Lehmann's bounds on four ¹E′ levels of He₃⁴⁺ (equilateral triangle, R = 1.25 bohr)

Two electrons move in the continuum around fixed nuclei: He(1), He(2) and He(3) form an equilateral triangle of side R, where R = 1.25. In atomic units Ĥ = h₁ + h₂ + 1/r₁₂, with h = −∇²/2 − 2/r_He(1) − 2/r_He(2) − 2/r_He(3). Energies omit the nuclear repulsion, 3·4/1.25 = 9.6. The point group is D3h, with He(1) at (0.72, 0, 0), He(2) at (−0.36, 0.63, 0) and He(3) at (−0.36, −0.63, 0). In the sector ¹E′ (transforming like x), the levels are E₀ ≤ E₁ ≤ …, with each multiplet counted once. Enclose the lowest few together.

Energy bounds are rounded outwards (lower ones and ρ down, upper ones up), and certified gaps are rounded up. Heights above E₀ and their percentages come from the printed bounds.

The states of h below −0.88 are counted by the eigenvalues above 1 of its Birman–Schwinger kernel. Expanding that in 1950 Sturmians, with a bound on the rest, shows that eigenvalue number 30 is at most 0.959, so there are only 29: 6×a₁′ + 6×e′ + 4×a₂″ + 3×e″ + a₂′. Gaussian orbitals |i⟩ approximate those, and 2×a₁′ + 2×e′ + e″ + a₂″ more allow for correlation. Bounds on their residuals prove h ≥ Σ eᵢ|i⟩⟨i| − 0.88(1 − P), where P projects on all 38. These are the main ones used below, with their radius about the centre of charge and their e:

orbital | √⟨r²⟩ | e
1a₁′ | 0.839 | −5.967
1e′ | 1.07 | −4.288
2e′ | 1.8 | −2.170
3e′ | 2.5 | −1.805
4e′ | 3.6 | −1.184
5e′ | 3.3 | −1.102
6e′ | 4.5 | −1.030

Without repulsion a configuration has its bare energy, the sum of its e. A state with an electron outside P is only known to lie above −5.967 − 0.88 = −6.847, a ceiling on every bound from these orbitals. Bazley's projection restores part of the repulsion: by Cauchy–Schwarz, 1/r₁₂ is at least the operator that is (Q r₁₂ Q)⁻¹ on a set Q of configurations and 0 elsewhere, so that replacement lowers every level.

Alone in Q, a configuration is lifted by 1/⟨r₁₂⟩, which is less than its true ⟨1/r₁₂⟩, while the others stay at their bare energies. The lowest few are:

sector | configuration | bare | ⟨r₁₂⟩ | bare + 1/⟨r₁₂⟩ | ⟨1/r₁₂⟩
¹E′ | 1a₁′ 1e′ | −5.967 − 4.288 = −10.255 | 1.042 | −9.30 | 1.29
¹E′ | (1e′)² | −4.288 − 4.288 = −8.576 | 1.392 | −7.86 | 0.964
¹E′ | 1a₁′ 2e′ | −5.967 − 2.170 = −8.137 | 1.832 | −7.59 | 0.710
¹E′ | 1a₁′ 3e′ | −5.967 − 1.805 = −7.772 | 2.451 | −7.36 | 0.536
¹E′ | 1a₁′ 4e′ | −5.967 − 1.184 = −7.151 | 3.479 | −6.86 | 0.383
¹E′ | 1a₁′ 5e′ | −5.967 − 1.102 = −7.069 | 3.184 | −6.75 | 0.362
¹E′ | 1a₁′ 6e′ | −5.967 − 1.030 = −6.997 | 4.266 | −6.76 | 0.313

That projection supplies a ρ ≤ Eₙ. Take the lowest n Ritz functions ψ of K correlated Gaussians, with upper bounds λ and residuals r = (Ĥ − λ)ψ. If their matrix of (Ĥ − x)(Ĥ − ρ) has k negative eigenvalues, then at least k levels lie between x and ρ, so Eₙ₋ₖ > x. That is Lehmann's bound. Even with half its kinetic energy, h is certified to stay above −7.9. So with T the electrons' kinetic energy and any s > 0, Ĥ + c ≥ (T + s)/2 for c = 15.8 + s/2. Dividing the product by Ĥ + c gives a weighted bound, in which (ρ + c)μ takes the place of ‖r‖² when x is near λ, for a certified μ ≥ 2⟨r|(T + s)⁻¹|r⟩. For comparison, "one by one" estimates the gap from applying that to single functions from the top down, each taking as its ρ the better of the result for the level above and Bazley's bound on it.

¹E′ has 8·8 (a₁′⊗e′) + 8·9/2 (e′⊗e′) + 8·1 (e′⊗a₂′) + 5·4 (a₂″⊗e″) + 4·5/2 (e″⊗e″) = 138 configurations. With Q made from the lowest orbitals:

orbitals | size of Q | E₀ ≥ | E₁ ≥ | E₂ ≥ | E₃ ≥ | E₄ ≥
3 | 2 | −9.281 | −8.137 | −7.819 | −7.772 | −7.151
5 | 3 | −9.279 | −8.137 | −7.818 | −7.772 | −7.151
8 | 9 | −9.260 | −7.831 | −7.772 | −7.524 | −7.151
13 | 18 | −9.238 | −7.819 | −7.522 | −7.337 | −7.151
18 | 37 | −9.232 | −7.816 | −7.501 | −7.334 | −7.069
29 | 81 | −9.225 | −7.811 | −7.499 | −7.321 | ceiling
34 | 110 | −9.205 | −7.801 | −7.473 | −7.314 | ceiling
38 | 138 | −9.160 | −7.779 | −7.454 | −7.294 | ceiling

Take n = 4, ρ = −6.847, s = 5 and c = 18.3. In brackets is each Ritz value's gap to its weighted lower bound, with both rounded outwards:

K | λ₀ | λ₁ | λ₂ | λ₃ | seconds
8 | −8.957 (6.032) | −7.563 (3.720) | −7.184 (3.479) | −7.009 (2.890) | 0.4
16 | −9.061 (1.672) | −7.696 (1.744) | −7.329 (1.964) | −7.187 (1.668) | 0.9
32 | −9.087 (0.101) | −7.739 (0.330) | −7.379 (0.575) | −7.262 (0.587) | 2.4
64 | −9.094 (0.019) | −7.750 (0.058) | −7.391 (0.116) | −7.274 (0.118) | 8.1
128 | −9.0963 (0.0027) | −7.7523 (0.0093) | −7.393 (0.020) | −7.276 (0.022) | 30
256 | −9.09654 (0.00037) | −7.7526 (0.0014) | −7.3943 (0.0030) | −7.2764 (0.0037) | 110

At K = 256, the certified gaps compare with the estimates from the matrix's diagonal alone:

level | ‖r‖²/(ρ − λ) | unweighted gap | μ(ρ + c)/(ρ − λ) | weighted gap | one by one
E₀ | 0.425/2.24954 ≈ 0.19 | 0.20 | 7.19×10⁻⁵·11.453/2.24954 ≈ 0.00037 | 0.00037 | 0.00057
E₁ | 0.385/0.9056 ≈ 0.43 | 0.62 | 0.000108·11.453/0.9056 ≈ 0.0014 | 0.0014 | 0.0034
E₂ | 0.382/0.5473 ≈ 0.70 | 0.84 | 0.000139·11.453/0.5473 ≈ 0.0029 | 0.0030 | 0.013
E₃ | 0.459/0.4294 ≈ 1.1 | 0.74 | 0.000134·11.453/0.4294 ≈ 0.0036 | 0.0037 | 0.0036

level | leading configurations (uncertified) | best enclosure | height above E₀
E₀ | 1a₁′ 1e′ 95% | [−9.09691, −9.09654] | —
E₁ | (1e′)² 67%, 1a₁′ 2e′ 29% | [−7.7540, −7.7526] | [1.34254, 1.34431] (±0.066%)
E₂ | 1a₁′ 2e′ 62%, (1e′)² 26% | [−7.3973, −7.3943] | [1.69924, 1.70261] (±0.099%)
E₃ | 1a₁′ 3e′ 92% | [−7.2801, −7.2764] | [1.81644, 1.82051] (±0.11%)